The order of the low levels of Li₂⁴⁺ beside two charges −1/2 (regular tetrahedron, R = 0.8 bohr)

Two electrons move in the continuum around fixed point charges: Li(1), Li(2), X(1) and X(2) form a regular tetrahedron of edge R, where R = 0.8. In atomic units Ĥ = h₁ + h₂ + 1/r₁₂, with h = −∇²/2 − 3/r_Li(1) − 3/r_Li(2) + (1/2)/r_X(1) + (1/2)/r_X(2). Energies omit the Coulomb energy among the centres, −4·(3/2)/0.8 + (1/4)/0.8 + 9/0.8 = 4.0625. The point group is C2v, with Li(1) at (0.40, 0, 0.08), Li(2) at (−0.40, 0, 0.08), X(1) at (0, −0.40, −0.48) and X(2) at (0, 0.40, −0.48). Levels are numbered 1¹A₁, 2¹A₁, … in each sector. How much of their order can be proved?

Bounds are rounded outwards (lower ones down, upper ones up). Gaps come from the printed numbers.

The states of h below −0.63 are counted by the eigenvalues above 1 of its Birman–Schwinger kernel. Expanding that in 2024 Sturmians, with a bound on the rest, shows that eigenvalue number 31 is at most 0.961, so there are only 30: 13×a₁ + 7×b₁ + 7×b₂ + 3×a₂. Gaussian orbitals |i⟩ approximate those, and 2×b₁ + a₂ + 3×a₁ + b₂ more allow for correlation. Bounds on their residuals prove h ≥ Σ eᵢ|i⟩⟨i| − 0.63(1 − P), where P projects on all 37. These are the main ones used below, with their radius about the centre of |charge|, their mean inverse distance from each kind of centre (which shows where they sit) and their e:

orbital | √⟨r²⟩ | ⟨1/r_Li(1)⟩ | ⟨1/r_X(1)⟩ | e
1a₁ | 0.590 | 2.31 | 1.27 | −7.831
1b₁ | 0.776 | 2.14 | 1.09 | −5.094
1b₂ | 1.27 | 0.99 | 0.90 | −2.742
2a₁ | 1.35 | 0.97 | 0.84 | −2.715
3a₁ | 1.7 | 0.80 | 0.77 | −2.322
2b₁ | 2.2 | 0.69 | 0.52 | −1.752
4a₁ | 2.0 | 0.65 | 0.62 | −1.511

Without repulsion a configuration has its bare energy, the sum of its e. A state with an electron outside P is only known to lie above −7.831 − 0.63 = −8.461, a ceiling on every bound from these orbitals. Bazley's projection restores part of the repulsion: by Cauchy–Schwarz, 1/r₁₂ is at least the operator that is (Q r₁₂ Q)⁻¹ on a set Q of configurations and 0 elsewhere, so that replacement lowers every level. Here Q holds all 1369 products, and the true Ĥ in the same space gives upper bounds (42 s). Each gap is relative to the level's distance below the one-electron ion at −7.829.

level | leading configuration (uncertified) | its bare energy | lower | upper | gap
1¹A₁ | (1a₁)² 98% | −7.831 − 7.831 = −15.662 | −14.091 | −13.984 | 1.7%
1³B₁ | 1a₁ 1b₁ over 99% | −7.831 − 5.094 = −12.925 | −11.889 | −11.863 | 0.64%
1¹B₁ | 1a₁ 1b₁ 96% | −7.831 − 5.094 = −12.925 | −11.222 | −11.050 | 5.3%
1³A₁ | 1a₁ 2a₁ 94% | −7.831 − 2.715 = −10.546 | −9.749 | −9.726 | 1.2%
1³B₂ | 1a₁ 1b₂ 97% | −7.831 − 2.742 = −10.573 | −9.747 | −9.723 | 1.3%
2¹A₁ | 1a₁ 2a₁ 89% | −7.831 − 2.715 = −10.546 | −9.659 | −9.610 | 2.8%
1¹B₂ | 1a₁ 1b₂ 94% | −7.831 − 2.742 = −10.573 | −9.655 | −9.602 | 3.0%
2³A₁ | 1a₁ 3a₁ 93% | −7.831 − 2.322 = −10.153 | −9.495 | −9.479 | 0.97%
3¹A₁ | 1a₁ 3a₁ 89% | −7.831 − 2.322 = −10.153 | −9.431 | −9.393 | 2.4%
2³B₁ | 1a₁ 2b₁ 95% | −7.831 − 1.752 = −9.583 | −9.058 | −9.037 | 1.7%
2¹B₁ | 1a₁ 2b₁ 89% | −7.831 − 1.752 = −9.583 | −9.017 | −8.970 | 4.1%
4¹A₁ | (1b₁)² 53% | −5.094 − 5.094 = −10.188 | −8.946 | −8.866 | 7.7%
3³A₁ | 1a₁ 4a₁ 90% | −7.831 − 1.511 = −9.342 | −8.800 | −8.775 | 2.6%

The same calculation puts every other level at −8.773 or above, so exactly 7·1 + 6·3 = 25 states lie lower, counting each level's spin and spatial degeneracy. The proved order is 1¹A₁ < 1³B₁ < 1¹B₁ < {1³A₁, 1³B₂} < {2¹A₁, 1¹B₂} < 2³A₁ < 3¹A₁ < 2³B₁ < 2¹B₁ < 4¹A₁ < 3³A₁, with overlapping enclosures in braces. Repulsion puts 2¹B₁ below 4¹A₁, although 1a₁ 2b₁ starts 0.605 above (1b₁)².

Separate Temple–Lehmann bounds with correlated Gaussians narrow 1¹A₁ to [−13.9913010, −13.9912888], 1³B₁ to [−11.8656968, −11.8655978], 1¹B₁ to [−11.0687260, −11.0686738], 2¹A₁ to [−9.632, −9.619] and 3¹A₁ to [−9.417, −9.401].

Where one configuration makes up at least half of both a triplet and a singlet of the same symmetry, the best of these enclosures test Hund's rule. The means are those of the pure configuration in each spin:

configuration | levels | ⟨r₁₂⟩ | ⟨1/r₁₂⟩ | singlet − triplet | lower level
1a₁ 1b₁ | 1³B₁, 1¹B₁ | 1.06, 0.682 | 1.08, 2.02 | [0.7968718, 0.7970230] | triplet
1a₁ 2a₁ | 1³A₁, 2¹A₁ | 1.37, 1.27 | 0.867, 1.04 | [0.094, 0.130] | triplet
1a₁ 1b₂ | 1³B₂, 1¹B₂ | 1.33, 1.22 | 0.889, 1.07 | [0.068, 0.145] | triplet
1a₁ 3a₁ | 2³A₁, 3¹A₁ | 1.69, 1.65 | 0.697, 0.820 | [0.062, 0.094] | triplet
1a₁ 2b₁ | 2³B₁, 2¹B₁ | 2.10, 2.09 | 0.573, 0.649 | [0.020, 0.088] | triplet